Nucleation of superconductivity in a film in a reversing magnetic field

The linearized Ginzburg–Landau operator H = −∂²/∂x² + (−i∂/∂y − A(x))² + V(x) acts in the continuum strip, with ψ = 0 at x = 0 and ∂ψ/∂x = −½ψ at x = 2. The field B = A′ is 2 for 0 < x < 1.5 and −0.5 for 1.5 < x < 2, and A(0) = 0. V is 0.5 for 1.5 < x < 2, and otherwise 0. Enclose E, the bottom of the spectrum.

Bounds are rounded outwards (lower ones down, upper ones up), and the parabolas' minima are rounded down. Gaps come from the printed numbers.

Here A = 2x and −½x + 3.75 in turn. For ψ = e^(iky)f(x), the potential for f is (A − k)² + V, with lowest level E(k).

From above, take f = 3x − x² on 0 < x < 2.
x | ∫f² | ∫f′² | ∫Af² | ∫A²f²
0 to 1.5 | 81/20 | 9/2 | 2673/320 | 21141/1120
1.5 to 2 | 47/20 | 1/6 | 25987/3840 | 87363/4480
The best k is ⟨A⟩ ≈ 2.36259, with energy 0.7292 + 5.9963 − 5.5818 + 0.4961 (the last from V and the boundary), so E ≤ 1.640.

A ranges from 0 to 3, and beyond those k the potential only rises. In between, E(k) − k² is a minimum of functions linear in k, so it's concave and lies above its chords. Fine step potentials bound E(k) at each node:
k | E(k) ≥ | parabola below E back to the last node (rounded) | its minimum
0 | 5.819 | – | –
2.2 | 1.627 | k² − 4.1055k + 5.8190 | 1.605 at 2.05
2.5 | 1.570 | k² − 4.8900k + 7.5450 | 1.566 at 2.45
3 | 1.798 | k² − 5.0440k + 7.9300 | 1.569 at 2.52
The weakest stretch, 2.2 to 2.5, gives E ≥ 1.566.

Finite elements at k = 2.47 give E ≤ 1.57015. Adding nodes where the bound is weakest, with each E(k) bounded to five places:
nodes | weakest k | lower | gap/max abs(B) | seconds
2 | 2.17 | 1.11 | 0.23 | 0.05
4 | 2.44 | 1.5676 | 0.0013 | 0.09
6 | 2.47 | 1.57003 | 6.0e-5 | 0.1
With 6 nodes, the parabolas stay above the unrounded upper bound outside [2.44, 2.5], so any minimizing k lies there.

At k = 2.47, ⟨x⟩ ≈ 1.36, ⟨(A − k)²⟩ ≈ 0.313 and E″ ≈ 1.6, and the regions hold 0.5922 and 0.4078 of the state (uncertified).